Four-photon Rabi model with a Kerr term: can a converged truncation be trusted?

A doublet (σz = ±1, σ₊ = σ₋† = |↑⟩⟨↓|) couples to an untruncated oscillator a. In units of a's quantum,
H = a†a + 1.5σz + 0.025a†²a² + 0.01(a⁴ + a†⁴)(σ₊ + σ₋).
Among the states that H connects to |1,↓⟩ (one quantum), the lowest level seems to settle when a few are kept. Is that plateau the sector's ground energy?

Bounds are rounded outwards (lower ones down, upper ones up). Gaps and percentages come from the printed numbers, and the percentage for the plateau is rounded up.

a⁴σ₊ annihilates |1,↓⟩, and a†⁴σ₊ and a†⁴σ₋ alternately generate |1,↓⟩, |5,↑⟩, |9,↓⟩, |13,↑⟩, |17,↓⟩, …. In this chain d(n) = ⟨n|H|n⟩ and β(n) = ⟨n−1|H|n⟩², counting sites from 0.
|8j+1,↓⟩: d(2j) = (8j+1) − 1.5 + 0.025(8j+1)(8j) = 1.6j² + 8.2j − 0.5, β(2j) = 0.0001(8j+1)(8j)(8j−1)(8j−2).
|8j+5,↑⟩: d(2j+1) = (8j+5) + 1.5 + 0.025(8j+5)(8j+4) = 1.6j² + 9.8j + 7, β(2j+1) = 0.0001(8j+5)(8j+4)(8j+3)(8j+2).
Thus d = −0.5, 7, 9.3, 18.4, 22.3, 33, 38.5, 50.8, … and β = 0, 0.012, 0.3024, 1.716, 5.712, 14.364, 30.36, 57.0024, ….

Cut after sites 1, 2, 3, 4, 6 and 8, the chain gives the upper bounds −0.50159965, −0.50160626, −0.50160632, −0.50160632, −0.50160632 and −0.50160632.

Further along, a flat wave of alternating sign has about this energy:
n | (d(n) + d(n+1))/2 | β(n+1) | β(n+2) | mean d minus both √β
2 | 13.85 | 1.716 | 5.712 | 10.2
4 | 27.65 | 14.364 | 30.36 | 18.4
10 | 88.25 | 357.588 | 508.5024 | 46.8
20 | 253.25 | 4859.484 | 5859.9024 | 107
40 | 823.25 | 71454.636 | 78708.3024 | 275
100 | 4453.25 | 2650742.172 | 2757426.3024 | 1165
200 | 16903.25 | 41681356.332 | 42517572.3024 | 3927
400 | 65803.25 | 661112600.652 | 667734024.3024 | 14251

For any weight q > 0, a link can lower the energy by at most qψ(n)² + (β/q)ψ(n−1)², by a completed square. So H ≥ diag R, with R(n) = d(n) − q(n) − β(n+1)/q(n+1) and q(0) = 0. The weights q(2j) = 0.02(8j+1)(8j) and q(2j+1) = 0.02(8j+5)(8j+4) give
R(2j) = 1.6j² + 8.2j − 0.5 − 0.02(8j+1)(8j) − 0.005(8j+3)(8j+2) = 7.84j − 0.53,
R(2j+1) = 1.6j² + 9.8j + 7 − 0.02(8j+5)(8j+4) − 0.005(8j+7)(8j+6) = 7.84j + 6.39.
So the lowest energy is E ≥ R(0) = −0.53.

Now keep up to 4 sites exact. Beyond site 3, R(n) ≥ R(4) = 15.15 ≥ x = −0.50162, so there the pivots of H − x, eliminated inwards by p(n) = d(n) − x − β(n+1)/p(n+1), are at least q(n). From q(4) = 5.44, rounding down:
p(3): 18.90162 − 5.712/5.44 → 17.85162
p(2): 9.80162 − 1.716/17.85162 → 9.70549
p(1): 7.50162 − 0.3024/9.70549 → 7.47046
p(0): 0.00162 − 0.012/7.47046 → 0.00001
All are positive, so E ≥ −0.50162. Each row below is a separate certificate, whose pivots keep more digits than the worked ones. With S = d(0) − E ≈ 0.00161:
last site kept | lower (pivots) | upper (chain cut there) | gap/S | time
1 | −0.501646 | −0.501599 | 0.029 | 5 ms
2 | −0.50160666 | −0.50160626 | 2.5e-4 | 5 ms
3 | −0.5016063293 | −0.5016063255 | 2.4e-6 | 6 ms

So the plateau is the lowest level, to within 0.0006% of S. The last trial state peaks on site 0, |1,↓⟩, with ⟨a†a⟩ ≈ 1.00 and ⟨σz⟩ ≈ −1.000 (uncertified). The first bound is short by 1764% of S.